Rydberg blockade on a king's graph with vacancies (26 atoms), at detuning Δ = −1

26 atoms sit on a square grid of spacing 1 (dots are empty):
  1  2  .  .  3  4
  5  6  7  8  9 10
 11 12 13 14  .  .
 15 16  .  . 17  .
  . 18  . 19 20 21
  . 22 23 24 25 26
A radius of 1.6 blockades 59 pairs. No such pair may be doubly excited. In units of half the Rabi frequency, H = −Σ σˣᵢ − Δk on the allowed configurations, where k counts excited atoms and Δ = −1. Bound the lowest energy E₀.

Bounds, including those on Hψ/ψ, ⟨k⟩ and the cliques' levels, are rounded outwards (lower ones down, upper ones up). Widths come from the printed bounds.

Keeping the blockade only inside the cliques {1,2,5,6}, {3,4,9,10}, {7,8,13,14}, {11,12,15,16}, {17,21}, {18,22,23}, {19,20,24,25}, {26} enlarges the space, which can only lower the energy. Each clique is then a superatom whose drive grows as √size, with lowest level −(−1 + √(1 + 4×4))/2 > −1.562, −(−1 + √(1 + 4×3))/2 > −1.303, −(−1 + √(1 + 4×2))/2 = −1 and −(−1 + √(1 + 4×1))/2 > −0.619, so E₀ ≥ −5×1.562 − 1.303 − 1 − 0.619 = −10.732.

Off-diagonal elements are ≤ 0, so E₀ ≥ min Hψ/ψ for any ψ > 0 (Barta). The N(k) configurations with k excitations leave at most F(k) atoms free to be excited. Take ψ = 0.45ᵏ. Then Hψ/ψ (last column) is lowest for an excited set that leaves the most free:
k | N | such a set | its free atoms | F | −k/0.45 + k − 0.45F ≥
0 | 1 | {} | {1…26} | 26 | −11.7
1 | 26 | {22} | {1…17,19,20,21,24,25,26} | 23 | −11.58
2 | 266 | {1,22} | {3,4,7…17,19,20,21,24,25,26} | 19 | −11
3 | 1371 | {17,24,26} | {1…13,15,16,18,22} | 17 | −11.32
4 | 3791 | {17,22,24,26} | {1…13,15,16} | 15 | −11.64
5 | 5552 | {1,17,22,24,26} | {3,4,7…13,15,16} | 11 | −11.07
6 | 3988 | {4,8,17,22,24,26} | {1,2,5,6,11,12,15,16} | 8 | −10.94
7 | 1161 | {1,4,8,17,22,24,26} | {11,12,15,16} | 4 | −10.36
8 | 84 | {1,3,7,11,17,18,24,26} | {} | 0 | −9.78
So this ψ gives E₀ ≥ −11.70. From above, ψ = 0.35ᵏ weights the rows by N×0.1225ᵏ, mostly k = 0 (8.5%), k = 1 (27.2%), k = 2 (34.1%), k = 3 (21.5%), k = 4 (7.3%) and k = 5 (1.3%). The unrounded weights give ⟨k⟩ ≥ 1.9623, so E₀ ≤ −(−1 + 2/0.35)⟨k⟩ ≤ −9.25.

Now let ψ be any function of k. Barta gives E₀ ≥ −11.3 if every ratio r(k) = ψ(k+1)/ψ(k) has F(k)r(k) ≤ 11.3 + k − k/r(k−1). Rounding each down:
  r(0) = 11.3/26 → 0.434
  r(1) = (11.3 + 1 − 1/0.434)/23 → 0.434
  r(2) = (11.3 + 2 − 2/0.434)/19 → 0.457
  r(3) = (11.3 + 3 − 3/0.457)/17 → 0.455
  r(4) = (11.3 + 4 − 4/0.455)/15 → 0.433
  r(5) = (11.3 + 5 − 5/0.433)/11 → 0.432
  r(6) = (11.3 + 6 − 6/0.432)/8 → 0.426
  r(7) = (11.3 + 7 − 7/0.426)/4 → 0.467
and finally 11.3 + 8 − 8/0.467 ≈ 2.2 ≥ 0. This is a tridiagonal eigenproblem with squared off-diagonals (k+1)F(k) = 26, 46, 57, 68, 75, 66, 56, 32. Rayleigh's upper bound replaces F(k) by its mean (k+1)N(k+1)/N(k), giving 26, 2²×266/26 ≈ 40.9, 3²×1371/266 ≈ 46.4, 4²×3791/1371 ≈ 44.2, 5²×5552/3791 ≈ 36.6, 6²×3988/5552 ≈ 25.9, 7²×1161/3988 ≈ 14.3, 8²×84/1161 ≈ 4.63.

Barta's and Rayleigh's bounds, each optimized separately, with parameters counted after symmetry and widths relative to the 9.3715 that driving provably gains:
  ψ(k), from the two tridiagonal eigenvalues (8 parameters): [−11.2912, −9.2759], 22%
  a factor per excited atom (25 parameters, 0.3 s): [−10.4644, −9.3562], 12%
  × a function of k (32 parameters, 0.8 s): [−10.1908, −9.3586], 8.9%
  × a factor per free atom (53 parameters, 8 s): [−9.4418, −9.3712], 0.75%
  × pair factors at distance 2 in the blockade graph (102 parameters, 47 s): [−9.4088, −9.3713], 0.40%
  eigenvector (all 16,240 configurations): [−9.3716, −9.3715]

Elsewhere ψ(k) gives [−5.56, −5.14] at Δ = −4, [−15.08, −11.79] at Δ = 0, [−25.52, −19.94] at Δ = 2 and [−161.59, −160.23] at Δ = 20. For large Δ the ends approach −8Δ − 32/Δ and −8Δ − 4.63/Δ.